Casimir bounds for a Heisenberg magnet in a field on an infinite decorated chain of three sites per cell

Site i has spin sᵢ and spin vector Sᵢ (ħ = 1). H is the sum of h over all shifts of the site numbers by multiples of 3. Enclose the ground-state energy per cell, e₀, for
  h = S₁·S₃ + 2S₁·S₅ + S₂·S₃ + 2S₂·S₅ + 2S₂·S₆ + 2S₃·S₆ − 10(S₁ᶻ + S₂ᶻ + S₃ᶻ), with all spins 1

Giving each term its own lowest eigenvalue, e₀ ≥ −50. Larger blocks can do better, and the addition of angular momenta solves some of them. Translates of a term count as the same term.

If the spins of two groups of sites add up to p ≥ q, the scalar product of their spin vectors is at least −q(p + 1). Two groups of sites whose spins add up to p and q have, at total spin S, a scalar product of at least [S(S+1) − p(p+1) − q(q+1)]/2. When a block's field μ equals one of its allowed values of S, S(S+1)/2 − μS is least there. Allowing single bonds to take shares of the field, write h as the sum of the left sides in
  4(−S₁ᶻ) ≥ −4
  S₁·S₃ − 2(S₁ + S₃)ᶻ ≥ (6 − 2·2)/2 − 4 = −3
  2[S₁·S₅ − 2(S₁ + S₅)ᶻ] ≥ 2[(6 − 2·2)/2 − 4] = −6
  (1/2)S₅·S₂ ≥ −(1/2)·1·2 = −1
  (3/2)[S₅·S₂ − (S₂ + S₅)ᶻ] ≥ (3/2)[(2 − 2·2)/2 − 1] = −3
  S₂·S₃ − (S₂ + S₃)ᶻ ≥ (2 − 2·2)/2 − 1 = −2
  2[S₂·S₆ − (S₂ + S₆)ᶻ] ≥ 2[(2 − 2·2)/2 − 1] = −4
  (3/2)[S₆·S₃ − (S₃ + S₆)ᶻ] ≥ −3
  (1/2)[S₆·S₃ − 2(S₃ + S₆)ᶻ] ≥ (1/2)[(6 − 2·2)/2 − 4] = −3/2
The shared terms add up: −4 − 1·2 − 2·2 = −10 for S₁ᶻ; −1·2 − 1 − 2 − (3/2)·2 − (1/2)·4 = −10 for S₃ᶻ; −2·2 − (3/2)·2 − 1 − 2 = −10 for S₂ᶻ; 1/2 + 3/2 = 2 for S₂·S₅; 3/2 + 1/2 = 2 for S₃·S₆. So e₀ ≥ −55/2 = −27.5.

Allowing stars (a site with some of its neighbours), write h as the sum of the left sides in
  4(−S₁ᶻ) ≥ −4
  S₅·S₂ − (S₂ + S₅)ᶻ ≥ −2
  2[S₂·S₆ − (S₂ + S₆)ᶻ] ≥ −4
  S₆·S₃ − (S₃ + S₆)ᶻ ≥ −2
  S₅·(S₁ + S₂) − 2(S₁ + S₂ + S₅)ᶻ ≥ (6 − 2 − 6)/2 − 4 = −5
  S₅·(S₁ + S₆) − 2(S₁ + S₅ + S₆)ᶻ ≥ −5
  S₆·(S₃ + S₄) − 2(S₃ + S₄ + S₆)ᶻ ≥ −5
Here −4 − 1·2 − 1·2 − 1·2 = −10 for S₁ᶻ; 1 + 1 = 2 for S₂·S₅, S₃·S₆, S₁·S₅; −1·2 − 2 − 1·4 − 1·2 = −10 for S₂ᶻ; −2 − 1·2 − 1·2 − 1·4 = −10 for S₃ᶻ. So e₀ ≥ −27.

Over all pairs of a group with total spin S, Σ Sᵢ·Sⱼ = [S(S+1) − Σ sᵢ(sᵢ+1)]/2. Allowing fully connected groups, write h as the sum of the left sides in
  4(−S₁ᶻ) ≥ −4
  S₅·S₂ − (S₂ + S₅)ᶻ ≥ −2
  S₅·(S₁ + S₂) − 2(S₁ + S₂ + S₅)ᶻ ≥ −5
  S₅·(S₁ + S₉) − 2(S₁ + S₅ + S₉)ᶻ ≥ −5
  S₆·(S₃ + S₄) − 2(S₃ + S₄ + S₆)ᶻ ≥ −5
  S₂·S₃ + S₂·S₆ + S₃·S₆ − 2(S₂ + S₃ + S₆)ᶻ ≥ (6 − 3·2)/2 − 4 = −4
Here −4 − 1·2 − 1·2 − 1·2 = −10 for S₁ᶻ; 1 + 1 = 2 for S₂·S₅, S₁·S₅, S₂·S₆, S₃·S₆; −1·2 − 1·4 − 1·2 − 1·2 = −10 for S₂ᶻ; −1·2 − 1·4 − 1·4 = −10 for S₃ᶻ. So e₀ ≥ −25.

Allowing bipartite blocks (two groups with every bond between them), write h as the sum of the left sides in
  (13/4)(−S₁ᶻ) ≥ −13/4
  S₁·S₅ − 2(S₁ + S₅)ᶻ ≥ −3
  S₅·(S₁ + S₂) − 2(S₁ + S₂ + S₅)ᶻ ≥ −5
  (1/4)[S₆·(S₃ + S₄) − 2(S₃ + S₄ + S₆)ᶻ] ≥ (1/4)[(6 − 2 − 6)/2 − 4] = −5/4
  (3/4)[S₆·(S₃ + S₄) − 3(S₃ + S₄ + S₆)ᶻ] ≥ (3/4)[(12 − 2 − 6)/2 − 9] = −21/4
  (1/2)[S₂·S₃ + S₂·S₆ + S₃·S₆ − 2(S₂ + S₃ + S₆)ᶻ] ≥ (1/2)[(6 − 3·2)/2 − 4] = −2
  (1/2)[S₂·S₅ + S₂·S₆ + S₅·S₆ − (S₂ + S₅ + S₆)ᶻ] ≥ (1/2)[(2 − 3·2)/2 − 1] = −3/2
  (1/2)[(S₅ + S₆)·(S₂ + S₉) − 2(S₂ + S₅ + S₆ + S₉)ᶻ] ≥ (1/2)[(6 − 2·6)/2 − 4] = −7/2
Here −13/4 − 1·2 − 1·2 − (1/4)·2 − (3/4)·3 = −10 for S₁ᶻ; 1 + 1 = 2 for S₁·S₅; −1·2 − 1·4 − (1/2)·2 − (1/2)·2 − (1/2)·4 = −10 for S₂ᶻ; 1 + 1/2 + 1/2 = 2 for S₂·S₅; 1/4 + 3/4 + 1/2 + 1/2 = 2 for S₃·S₆; 1/4 + 3/4 = 1 for S₁·S₃; −(1/4)·4 − (3/4)·6 − (1/2)·4 − 1/2 − (1/2)·4 = −10 for S₃ᶻ; 1/2 + 1/2 = 1 for S₂·S₃; 1/2 + 1/2 + (1/2)·2 = 2 for S₂·S₆. So e₀ ≥ −99/4 = −24.75.

For an upper bound, take the state, repeated every six sites, with
  S₂ + S₉ (spin 2) and S₅ coupled to spin 2 up, with scalar product −1 and ⟨S₂ᶻ⟩ = ⟨S₉ᶻ⟩ = 5/6, ⟨S₅ᶻ⟩ = 1/3
  S₁ᶻ = S₄ᶻ = S₆ᶻ = 1
In a group of sites at its largest spin p, Sᵢ acts as sᵢ/p times the group's spin, and an inner bond gives sᵢsⱼ. The moments follow from a rule: if spins p and q are coupled to total spin S with Sᶻ = S, the first has the mean z component [S(S+1) + p(p+1) − q(q+1)]/(2S + 2). A bond between separate factors of the state gives ⟨Sᵢᶻ⟩⟨Sⱼᶻ⟩. Two cells give e₀ ≤ [5/6 + 2·(1/3) + (5/6)·(5/6) + 2·(−1/2) + 2·(5/6) + 2·(5/6) + 1 + 2·(5/6) + 1/3 + 2·(1/3)·(5/6) + 2·(−1/2) + 2·(5/6) − 10·5]/2 = −165/8 = −20.625.

Hence −24.75 ≤ e₀ ≤ −20.625, a gap of 20% of the trial energy's depth below the spectrum's mean (at 0).